Is there a bond in the 5dπ state of BH⁵⁺?

An electron in ℝ³ has H = −½Δ − 5/r_A − 1/r_B in atomic units, with A and B fixed R apart. In ξ = (r_A+r_B)/R and η = (r_B−r_A)/R, the level that becomes 5d in the united atom, 5dπ, has axial angular momentum m = 1, 2 nodes in ξ and one node in η. With its energy E(R), does W = E + 5/R have a well, or dip under its limit at infinite R?

Bounds are rounded outwards (lower ones down, upper ones up), with distances after "good to" rounded up. The percentage and the limit on t come from the printed numbers, and are rounded down.

4pπ and 5dπ never cross, so at large R they end at −25/32 (n = 4 on A) and −1/2 (n = 5 on A), 5dπ with parabolic numbers n₁ = 2, n₂ = 1. There W ≈ −1/2 + 4/R + 3/(2R²) + 9/R³ (uncertified), which repels at long range through the charges 1 and 4 of the fragments.

With E = −2p²/R², 2r_Ar_B(H−E) is the sum of X = −∂(ξ²−1)∂ + 1/(ξ²−1) + p²(ξ²−1) − 6Rξ on ξ > 1 and Y = −∂(1−η²)∂ + 1/(1−η²) + p²(1−η²) − 4Rη on |η| < 1. X's third eigenvalue α and Y's second β grow with p and cancel at the level, so 5dπ lies above a trial energy exactly when α + β > 0 there. On Laguerre and Legendre series, X and Y are diagonal plus a sum of squares. Dropping the squares beyond a cut gives exact floors under α and β, and zeroing the coefficients beyond it gives ceilings. At R = 80, cuts at N Laguerre and L Legendre terms give:
N | L | W ≥ | W ≤ | above −1/2?
4 | 15 | −0.5747 | −0.3929 | undecided
4 | 17 | −0.5215 | −0.4211 | undecided
4 | 19 | −0.4945 | −0.4379 | yes
4 | 21 | −0.4654 | −0.4458 | yes
4 | 24 | −0.4514 | −0.4493 | yes
4 | 27 | −0.4499 | −0.4497 | yes

By the virial theorem the product RE falls as R grows, with slope −⟨−½Δ⟩. So a floor under E at R keeps W ≥ −1/2 inwards as far as (RE + 5)/(−1/2). From R = 80:
E(80) ≥ −0.513, so RW ≥ 80×(−0.513) + 5 = −36.04, good to 72.1.
E(72.1) ≥ −0.514, so RW ≥ 72.1×(−0.514) + 5 = −32.0594, good to 64.2.
E(64.2) ≥ −0.516, so RW ≥ 64.2×(−0.516) + 5 = −28.1272, good to 56.3.
E(56.3) ≥ −0.518, so RW ≥ 56.3×(−0.518) + 5 = −24.1634, good to 48.4.
E(48.4) ≥ −0.52, so RW ≥ 48.4×(−0.52) + 5 = −20.168, good to 40.4.
E(40.4) ≥ −0.524, so RW ≥ 40.4×(−0.524) + 5 = −16.1696, good to 32.4.
E(32.4) ≥ −0.53, so RW ≥ 32.4×(−0.53) + 5 = −12.172, good to 24.4.
E(24.4) ≥ −0.539, so RW ≥ 24.4×(−0.539) + 5 = −8.1516, good to 16.4.
E(16.4) ≥ −0.555, so RW ≥ 16.4×(−0.555) + 5 = −4.102, good to 8.3.
E(8.3) ≥ −0.595, so RW ≥ 8.3×(−0.595) + 5 = 0.0615, which isn't negative.
These 10 steps (80 ms) prove W ≥ −1/2 for all R ≤ 80. They exclude neither a well above −1/2 nor one beyond 80. The 4/R alone would allow steps of 4/(1/2) ≈ 8; the first is 7.9, and the shortest but the last 7.9.

At R = 80, E ≤ −0.51224 lies at least 0.0122 under −1/2, which is at least 19.5% of the repulsion 5/80. Multiplying both charges by t and dividing R by t multiplies E by t² and the repulsion by t³, so 5dπ would dip under its limit for t < 0.195.